Rotating before bounding: the transverse-field Ising model on an open chain of five sites

Each site has a spin ½ with Pauli matrices X, Y, Z, and a string is a product of these. Enclose the lowest eigenvalue E₀ of
  (a) H = −3Z₁Z₂ − 3Z₂Z₃ − 3Z₃Z₄ − 3Z₄Z₅ − X₁ − X₂ − X₃ − X₄ − X₅
  (b) H = 3Z₁Z₂ + 3Z₂Z₃ + 3Z₃Z₄ + 3Z₄Z₅ − 2X₁ − 2X₂ − 2X₃ − 2X₄ − 2X₅
  (c) H = −3Z₁Z₂ − 2Z₂Z₃ − 2Z₃Z₄ − 3Z₄Z₅ − 3X₁ − 3X₂ − 3X₃ − 3X₄ − 3X₅

Bounds, including intermediate ones, are rounded outwards (lower ones down, upper ones up). Percentages come from the rounded numbers as printed.

(a) A sum Σ aP of mutually anticommuting strings squares to Σ a², so it is at least −√(Σ a²). Splitting the terms into such groups,
  −X₂ − 3Z₁Z₂ ≥ −√(1 + 9) = −√10
  −X₃ − 3Z₂Z₃ ≥ −√(1 + 9) = −√10
  −X₄ − 3Z₃Z₄ ≥ −√(1 + 9) = −√10
  −X₅ − 3Z₄Z₅ ≥ −√(1 + 9) = −√10
  −X₁ ≥ −1
and E₀ ≥ −1 − 4√10 ≥ −13.6492.

A unitary U = exp(iθG/2) keeps the spectrum but changes this bound, so G and θ can be chosen to improve it. A string P that anticommutes with G becomes U†PU = cP + i·sPG, where c = cos θ and s = sin θ. G = Y₁Z₂ with c = 0.96, s = −0.28 sends
  −3Z₁Z₂ → −2.88Z₁Z₂ + 0.84X₁, −X₁ → −0.96X₁ − 0.28Z₁Z₂, −X₂ → −0.96X₂ + 0.28Y₁Y₂
and gives H′ = −3.16Z₁Z₂ − 0.12X₁ − 3Z₂Z₃ − 3Z₃Z₄ − 3Z₄Z₅ − 0.96X₂ + 0.28Y₁Y₂ − X₃ − X₄ − X₅.

Grouping again,
  −0.12X₁ + 0.28Y₁Y₂ ≥ −0.305
  −0.96X₂ − 3.16Z₁Z₂ ≥ −3.303
  −X₃ − 3Z₂Z₃ ≥ −3.163
  −X₄ − 3Z₃Z₄ ≥ −3.163
  −X₅ − 3Z₄Z₅ ≥ −3.163
so E₀ ≥ −13.097.

For an upper bound, use the original H and take these blocks side by side (unnormalized, with Z = 1 on ↑):
  6|↑⟩ + |↓⟩ on site 1, with ⟨X₁⟩ = 12/37, ⟨Z₁⟩ = 35/37
  7|↑↑↑⟩ + |↑↑↓⟩ + |↑↓↑⟩ + |↓↑↑⟩ on sites 2, 3 and 4, with ⟨X₂⟩ = ⟨X₃⟩ = ⟨X₄⟩ = 7/26, ⟨Z₂⟩ = ⟨Z₄⟩ = 25/26, ⟨Z₂Z₃⟩ = ⟨Z₃Z₄⟩ = 12/13
  5|↑⟩ + |↓⟩ on site 5, with ⟨X₅⟩ = 5/13, ⟨Z₅⟩ = 12/13
A term's mean is the product of its parts' means in the blocks. This gives ⟨H⟩ = −3·(35/37)·(25/26) − 3·(12/13) − 3·(12/13) − 3·(25/26)·(12/13) − 12/37 − 7/26 − 7/26 − 7/26 − 5/13 ≤ −12.4465.

Hence −13.097 ≤ E₀ ≤ −12.4465, a gap of 5.2% of the trial energy's depth below the spectrum's mean (at 0). Numerically (uncertified) E₀ ≈ −12.5996, so the lower bound has 76% of the slack.

(b) Grouping the terms,
  −2X₂ + 3Z₁Z₂ ≥ −√(4 + 9) = −√13
  −2X₃ + 3Z₂Z₃ ≥ −√(4 + 9) = −√13
  −2X₄ + 3Z₃Z₄ ≥ −√(4 + 9) = −√13
  −2X₅ + 3Z₄Z₅ ≥ −√(4 + 9) = −√13
  −2X₁ ≥ −2
and E₀ ≥ −2 − 4√13 ≥ −16.4223.

G = Y₂Z₃ with c = 0.6, s = −0.8 sends
  3Z₁Z₂ → 1.8Z₁Z₂ − 2.4Z₁X₂Z₃, 3Z₂Z₃ → 1.8Z₂Z₃ − 2.4X₂, −2X₂ → −1.2X₂ − 1.6Z₂Z₃, −2X₃ → −1.2X₃ + 1.6Y₂Y₃
and gives H′ = 1.8Z₁Z₂ − 2.4Z₁X₂Z₃ + 0.2Z₂Z₃ − 3.6X₂ + 3Z₃Z₄ + 3Z₄Z₅ − 2X₁ − 1.2X₃ + 1.6Y₂Y₃ − 2X₄ − 2X₅.
G = Y₃Z₄ with c = 0.96, s = 0.28 sends
  −2.4Z₁X₂Z₃ → −2.304Z₁X₂Z₃ − 0.672Z₁X₂X₃Z₄, 0.2Z₂Z₃ → 0.192Z₂Z₃ + 0.056Z₂X₃Z₄, 3Z₃Z₄ → 2.88Z₃Z₄ + 0.84X₃, −1.2X₃ → −1.152X₃ + 0.336Z₃Z₄, −2X₄ → −1.92X₄ − 0.56Y₃Y₄
and gives H″ = 1.8Z₁Z₂ − 2.304Z₁X₂Z₃ − 0.672Z₁X₂X₃Z₄ + 0.192Z₂Z₃ + 0.056Z₂X₃Z₄ − 3.6X₂ + 3.216Z₃Z₄ − 0.312X₃ + 3Z₄Z₅ − 2X₁ + 1.6Y₂Y₃ − 1.92X₄ − 0.56Y₃Y₄ − 2X₅.

Grouping again,
  −2X₁ − 2.304Z₁X₂Z₃ ≥ −3.051
  −3.6X₂ + 1.8Z₁Z₂ + 1.6Y₂Y₃ ≥ −4.332
  −0.312X₃ + 0.192Z₂Z₃ − 0.56Y₃Y₄ ≥ −0.67
  −1.92X₄ − 0.672Z₁X₂X₃Z₄ + 0.056Z₂X₃Z₄ + 3.216Z₃Z₄ ≥ −3.806
  −2X₅ + 3Z₄Z₅ ≥ −3.606
so E₀ ≥ −15.465.

For an upper bound, use the original H and take these blocks side by side:
  |↑↑⟩ + 6|↑↓⟩ + |↓↑⟩ + 2|↓↓⟩ on sites 1 and 2, with ⟨X₁⟩ = 13/21, ⟨X₂⟩ = 8/21, ⟨Z₂⟩ = −19/21, ⟨Z₁Z₂⟩ = −16/21
  5|↑⟩ + |↓⟩ on site 3, with ⟨X₃⟩ = 5/13, ⟨Z₃⟩ = 12/13
  |↑↑⟩ + |↑↓⟩ + 6|↓↑⟩ + 2|↓↓⟩ on sites 4 and 5, with ⟨X₄⟩ = 8/21, ⟨Z₄⟩ = −19/21, ⟨X₅⟩ = 13/21, ⟨Z₄Z₅⟩ = −16/21
This gives ⟨H⟩ = 3·(−16/21) + 3·(−19/21)·(12/13) + 3·(12/13)·(−19/21) + 3·(−16/21) − 2·(13/21) − 2·(8/21) − 2·(5/13) − 2·(8/21) − 2·(13/21) = −1306/91 ≤ −14.3516.

Hence −15.465 ≤ E₀ ≤ −14.3516, a gap of 7.8% of the trial energy's depth below the spectrum's mean (at 0). Numerically E₀ ≈ −14.6232, so the lower bound has 76% of the slack.

(c) Grouping the terms,
  −3X₂ − 3Z₁Z₂ ≥ −√(9 + 9) = −3√2
  −3X₃ − 2Z₂Z₃ ≥ −√(9 + 4) = −√13
  −3X₄ − 2Z₃Z₄ ≥ −√(9 + 4) = −√13
  −3X₅ − 3Z₄Z₅ ≥ −√(9 + 9) = −3√2
  −3X₁ ≥ −3
and E₀ ≥ −3 − 6√2 − 2√13 ≥ −18.6964.

G = Y₄Z₅ with c = 0.6, s = 0.8 sends
  −2Z₃Z₄ → −1.2Z₃Z₄ − 1.6Z₃X₄Z₅, −3Z₄Z₅ → −1.8Z₄Z₅ − 2.4X₄, −3X₄ → −1.8X₄ + 2.4Z₄Z₅, −3X₅ → −1.8X₅ − 2.4Y₄Y₅
and gives H′ = −3Z₁Z₂ − 2Z₂Z₃ − 1.2Z₃Z₄ − 1.6Z₃X₄Z₅ + 0.6Z₄Z₅ − 4.2X₄ − 3X₁ − 3X₂ − 3X₃ − 1.8X₅ − 2.4Y₄Y₅.
G = Z₁Y₂ with c = 0.6, s = 0.8 sends
  −3Z₁Z₂ → −1.8Z₁Z₂ − 2.4X₂, −2Z₂Z₃ → −1.2Z₂Z₃ − 1.6Z₁X₂Z₃, −3X₁ → −1.8X₁ − 2.4Y₁Y₂, −3X₂ → −1.8X₂ + 2.4Z₁Z₂
and gives H″ = 0.6Z₁Z₂ − 4.2X₂ − 1.2Z₂Z₃ − 1.6Z₁X₂Z₃ − 1.2Z₃Z₄ − 1.6Z₃X₄Z₅ + 0.6Z₄Z₅ − 4.2X₄ − 1.8X₁ − 2.4Y₁Y₂ − 3X₃ − 1.8X₅ − 2.4Y₄Y₅.

Grouping again,
  −1.8X₁ + 0.6Z₁Z₂ ≥ −1.898
  −4.2X₂ − 2.4Y₁Y₂ − 1.2Z₂Z₃ ≥ −4.984
  −3X₃ − 1.6Z₁X₂Z₃ ≥ −3.4
  −4.2X₄ − 1.2Z₃Z₄ − 2.4Y₄Y₅ ≥ −4.984
  −1.8X₅ − 1.6Z₃X₄Z₅ + 0.6Z₄Z₅ ≥ −2.482
so E₀ ≥ −17.748.

For an upper bound, use the original H and start from the state with X₁ = X₂ = X₃ = X₄ = X₅ = 1. Apply U in turn for
  G = Y₄Z₅, c₁ = 15/17, s₁ = 8/17
  G = Z₁Y₂, c₂ = 15/17, s₂ = 8/17
  G = Z₂Y₃, c₃ = 12/13, s₃ = 5/13
  G = Y₃Z₄, c₄ = 24/25, s₄ = 7/25
Only products of the fixed strings have nonzero means in the starting state, so ⟨Z₁Z₂⟩ = s₂ = 8/17, ⟨Z₂Z₃⟩ = s₃c₄ = 24/65, ⟨Z₃Z₄⟩ = c₃s₄ = 84/325, ⟨Z₄Z₅⟩ = s₁ = 8/17, ⟨X₁⟩ = c₂ = 15/17, ⟨X₂⟩ = c₂c₃ = 180/221, ⟨X₃⟩ = c₃c₄ = 288/325, ⟨X₄⟩ = c₁c₄ = 72/85, ⟨X₅⟩ = c₁ = 15/17. This gives ⟨H⟩ = −3·(8/17) − 2·(24/65) − 2·(84/325) − 3·(8/17) − 3·(15/17) − 3·(180/221) − 3·(288/325) − 3·(72/85) − 3·(15/17) ≤ −17.0161.

Hence −17.748 ≤ E₀ ≤ −17.0161, a gap of 4.3% of the trial energy's depth below the spectrum's mean (at 0). Numerically E₀ ≈ −17.1593, so the lower bound has 80% of the slack.